Certified bond orders and spin correlations of the cyclopentadienyl anion in the Hubbard model

The neutral parent is C₅H₅, with the SMILES [CH]1C=CC=C1. Its five carbons, numbered in that order, have one π orbital each, and the five bonds are 1–2–3–4–5 and 1–5. The Hamiltonian is H = −t Σ hᵢⱼ + U Σ nᵢ↑nᵢ↓, where hᵢⱼ = Σσ (c†ᵢσ cⱼσ + h.c.) hops along a bond. Here t = 1 and U = 1, so energies are in units of t.

Consider the lowest state of this finite lattice model with six π electrons and total spin S = Sᶻ = 0, or the equal mixture if there are several. We bound its expectation values of four local operators X, such as h₁₂, n₁↑n₁↓ and S₁·S₂. A bond's order is ⟨hᵢⱼ⟩/2.

Bounds are rounded outwards (lower ones down, upper ones up). Ratios and percentages come from the printed numbers.

The Hückel levels are −2, −0.618 (twice) and 1.618 (twice), so six free electrons close a shell below a gap of 2.236. A numerical eigenvector of spin 0 over 100 determinants shows that the lowest singlet has ⟨H⟩ ≤ −4.7437, against −4.6721 for the best determinant found, a correlation energy of 0.0716. So that singlet's ⟨X⟩ lies between the least and greatest values over all moments that obey its ceiling on ⟨H⟩, make ⟨A†B⟩ a positive semidefinite matrix, and have ⟨A†Z⟩ = 0 for Z = Σnᵢ − 6 and the total Sᶻ and S⁺. They are also invariant under spin rotations and the 10 permutations of the atoms that preserve H. A and B run over 1, cᵢσ, nᵢ, nᵢ↑nᵢ↓, cᵢ↑cᵢ↓ and the spins Sᵢ and the families below, together with adjoints, spin-rotated images and i ↔ j.

level | added | moments | ⟨H⟩ ≥ | room under the ceiling | room/correlation energy | seconds for all X
1 | nᵢ↓cᵢ↑ on the 5 atoms | 18 | −4.7738 | 0.0301 | 42% | 0.2
2 | Sᶻᵢcⱼ↑ + S⁻ᵢcⱼ↓ on the 5 bonds | 30 | −4.7531 | 0.0094 | 13% | 0.3
3 | Sᶻᵢcₖ↑ + S⁻ᵢcₖ↓ on the 5 pairs i, k two bonds apart; c†c and cc on all 10 pairs (the D, Q and G conditions) | 58 | −4.7454 | 0.0017 | 2.4% | 0.7
4 | stationarity conditions, ⟨[H, A†B]⟩ = 0, true of any eigenstate, for A and B of the form cᵢ↑ or nᵢ↓cᵢ↑ | 58 | −4.7454 | 0.0017 | 2.4% | 0.6

Each end of each interval on ⟨X⟩ has its own verified certificate.

X | free electrons | level 1 | level 2 | level 3 | level 4 | symmetry-averaged trial state
h₁₂ | 1.294 | [1.249, 1.291] | [1.266, 1.288] | [1.2753, 1.2840] | [1.2792, 1.2810] | 1.2806
n₁↑n₁↓ | 0.360 | [0.300, 0.342] | [0.317, 0.339] | [0.3266, 0.3353] | [0.3305, 0.3322] | 0.3318
S₁·S₂ | −0.157 | [−0.37, 0.14] | [−0.196, −0.171] | [−0.1864, −0.1774] | [−0.1841, −0.1796] | −0.1811
S₁·S₃ | −0.023 | [−0.37, 0.14] | [−0.029, −0.013] | [−0.0224, −0.0174] | [−0.0218, −0.0177] | −0.0201

Level 1 proves that the interaction lowers ⟨n₁↑n₁↓⟩. Level 2 proves that the interaction lowers ⟨S₁·S₂⟩.

A worse trial state raises the ceiling. At level 3 the interval for h₁₂ then grows like this:

ceiling raised by | room | interval | width/√room
0 | 0.0017 | [1.2753, 1.2840] | 0.21
0.002 | 0.0037 | [1.2728, 1.2858] | 0.21
0.005 | 0.0067 | [1.2700, 1.2874] | 0.21
0.02 | 0.0217 | [1.2601, 1.2915] | 0.21

From the first row to the third, the width goes as the room to the power 0.51, near the ½ expected if the least energy at fixed ⟨X⟩ is quadratic in ⟨X⟩.